Weighted clusters for the spin-1/2 J–Q model on a four-coordinated tetragonal net, J = (1, 0.4), Q = 5

Spins 1/2 sit on an infinite four-coordinated tetragonal net. Its 3D cell has four sites (A1 to A4), and A2(0,1,0) is A2 shifted by (0,1,0) cells. Each cell's eight bonds form two symmetry classes:
class 1, J₁ = 1: A1–A2(0,1,0), A1–A3(0,0,1), A2–A4(−1,0,1), A3–A4(1,1,0) (making chains)
class 2, J₂ = 0.4: A1–A2, A1–A3, A2–A4, A3–A4 (making squares)
H = Σ J Sᵢ·Sⱼ − Q Σ R counts each bond once, with Q = 5 and ħ = 1. Each cell has a term R on the ring A1–A2–A4–A3. On a ring 1–2–3–4, R = Π₁₂Π₃₄ + Π₁₄Π₂₃, with the singlet projector Πᵢⱼ = 1/4 − Sᵢ·Sⱼ. Bound the ground-state energy per site, e.

Bounds are rounded outwards (lower ones down, upper ones up). Unless stated otherwise, gaps and percentages come from the printed numbers.

Let c₁, c₂ be the means of ⟨S·S⟩ over each class and r that of ⟨R⟩ over the rings. Then e = c₁ + 0.4 c₂ − 1.25 r. One bond has S·S = −3/4, 1/4 at total spin 0, 1, with levels −0.75, 0.25 in class 1; −0.3, 0.1 in class 2. R lies between 0 and 3/2. Term by term, e ≥ −0.75 − 0.3 − (1/4) × 7.5 = −2.9250.

Any state bounds e from above. These repeat a unit along the given cell vectors, perhaps with commuting or disjoint gates on top, so that interval arithmetic can evaluate them on the infinite lattice.
optimized unit | repeated by | e ≤
four unentangled spins | (1,0,0) (0,1,0) (0,0,1) | −0.975 + 10⁻⁶
one 16-site cluster | (1,1,1) (1,1,−1) (1,−1,−1) | −2.0780
one 16-site cluster joined by four 4-site gates | (1,0,1) (1,0,−1) (0,2,0) | −2.0780

For Anderson's cluster bound, spread one cell's total couplings, 4 for c₁, 1.6 for c₂ and −5 for r, over the matching terms in a cluster, to make an operator W. Averaged over its symmetry copies, ⟨W⟩ = 4e in the ground state, so e ≥ λ/4 for its lowest eigenvalue λ. The weights can be tuned, and other terms added with weights that cancel over equivalent places, since neither changes that average. These are six of 43 clusters tried with tuned weights, each the best trade-off of bound and simplicity in its size range, except V, picked as a weaker contrast:
I, A1 with its four neighbours and one further site: A1, A2, A3, A4, A2(0,1,0), A3(0,0,1)
II, A1 with its four neighbours and three further sites: A1, A2, A3, A4, A2(0,1,0), A3(0,0,1), A2(1,0,−1), A3(−1,−1,0)
III, a class-1 bond with its six neighbours and two further sites: A1, A2(0,1,0), A3, A4(0,1,0), A2, A1(0,1,0), A3(0,0,1), A4(−1,1,1), A4, A3(0,1,0)
IV, a class-1 bond with its six neighbours and four further sites: A1, A2(0,1,0), A3, A4(0,1,0), A2, A1(0,1,0), A3(0,0,1), A4(−1,1,1), A4, A3(0,1,0), A3(−1,0,0), A4(1,1,0)
V, an octagon with five of its 15 neighbours: A1, A2, A1(0,−1,0), A3(0,−1,1), A1(0,−1,1), A2(0,0,1), A4(0,0,1), A3(0,0,1), A1(0,0,1), A2(1,0,0), A3(−1,−1,1), A4(1,0,1), A4(−1,0,1)
VI, a class-1 bond with its six neighbours and six further sites: A1, A2(0,1,0), A3, A4(0,1,0), A2, A1(0,1,0), A3(0,0,1), A4(−1,1,1), A4, A3(0,1,0), A3(−1,0,0), A4(1,1,0), A3(0,1,1), A4(−1,0,1)

The table has certified lower bounds on e, with the number of free weights in brackets. The gap is from a row's best bound to the best trial state's energy, relative to 1.9218, that state's depth below the infinite-temperature energy −0.15625.
cluster | sites | bonds by class | equal weights | tuned weights | added pair terms | added four-site terms | gap | seconds
I | 6 | 2+4 | −2.1435 | −2.1194 (1) | −2.1194 (2) | none free | 2.2% | <0.1
II | 8 | 4+4 | −2.1146 | none free | −2.1114 (1) | none free | 1.7% | 0.2
III | 10 | 3+8 | −2.1420 | −2.1093 (4) | −2.1048 (8) | −2.1038 (28) | 1.3% | 0.7
IV | 12 | 5+8 | −2.1388 | −2.1079 (5) | −2.1033 (12) | not run | 1.3% | 0.5
V | 13 | 8+6 | −2.2848 | −2.1162 (5) | −2.1008 (20) | not run | 1.2% | 6
VI | 14 | 7+8 | −2.1218 | −2.1062 (6) | −2.0963 (21) | not run | 0.95% | 3
On VI, tuned weights close 36% of the gap from −2.1218 and added pair terms 23%.

Number the sites of III from 1 to 10. Each row's terms share its weight evenly.
for | terms | equal weight | mean in a ground state of that W | tuned weight
c₁ | 1–2 | 4/3 | −0.092 | 2.2
c₁ | 1–7, 2–8 | 8/3 | −0.175 | 1.8
c₂ | 1–3, 2–4 | 0.4 | −0.474 | 5
c₂ | 1–5, 2–6 | 0.4 | −0.474 | 5
c₂ | 3–9, 4–10 | 0.4 | −0.500 | −4.2
c₂ | 5–9, 6–10 | 0.4 | −0.500 | −4.2
r | 1–5–9–3, 6–2–4–10 | −5 | 1.440 | −5
Equal weights let c₁ be −0.175 on 1–7 but −0.092 on the equivalent 1–2. Tuning gives these two terms the weights 0.90 and 2.2, and both means become −0.073 in a mixture of the tuned W's lowest states. For total Sᶻ = 0, 1, 2, 3, 4, W's lowest levels are −8.4370, −8.4229, −7.7927, −7.0348, −4.3779, and no other sector goes below the least of them. With these rounded weights, interval Cholesky factorization proves W ≥ −8.4370, so e ≥ −2.1093.

That optimum still tells apart operators that the lattice makes equivalent. Added terms equalize the sets (a) and (b) in turn, each the best of up to four tried, using two of the four further free weights.
set | added terms | mean just before its turn | weight
(a) | S·S on 1–10, 2–9 | −0.038 | 0.5
(a) | S·S on 7–9, 8–10 | −0.094 | −0.5
(b) | S·S on 1–9, 2–10 | 0.247 | −6.69
(b) | S·S on 3–5, 4–6 | 0.250 | 6.69
The seven earlier weights are now 1.93, 2.07, 6.14, 6.14, −5.34, −5.34, −5. With this rounding, W ≥ −8.4213, so e ≥ −2.1054, a gain of 0.0039. With unrounded weights, the two steps bring 57% and 43% of the gain. The table's −2.1048 comes from a separate certificate, with all eight free weights tuned to seven decimals.

The best lower bound is the table's entry for VI with added pair terms, whose certificate isn't printed. So −2.0963 ≤ e ≤ −2.0780, which is 1.1030 to 1.1213 below the unentangled state's −0.975. Diagonalizing 20 sites with periods (2,1,−1) (1,0,1) (1,−1,−1) gives an uncertified −2.0930.
uncertified mean | optimum of cluster VI | best trial state | difference × coefficient in e
c₁ | −0.0450 | −0.0061 | 0.0389
c₂ | −0.4965 | −0.4995 | −0.0012
r | 1.4821 | 1.4977 | −0.0195
The last column adds up to 0.0182, which differs from cluster VI's gap of 0.0183 owing to rounding.

Retuning cluster IV, without added terms, at other values of Q gives these bounds, beside its uncertified means:
Q | e ≥ | c₁ | c₂ | r
2 | −1.0358 | −0.19 | −0.47 | 1.32
3 | −1.3811 | −0.12 | −0.49 | 1.42
4 | −1.7415 | −0.09 | −0.49 | 1.46
6 | −2.4772 | −0.06 | −0.50 | 1.48
7 | −2.8482 | −0.05 | −0.50 | 1.49
9 | −3.5930 | −0.04 | −0.50 | 1.49
Used as a trial state at another Q, the original ground state has energy e + (−0.25 r)(Q − 5), which can't be below that row's bound. Since e ≤ −2.0780, Q = 3 gives r ≥ (−1.3811 + 2.0780)/0.5 ≥ 1.393.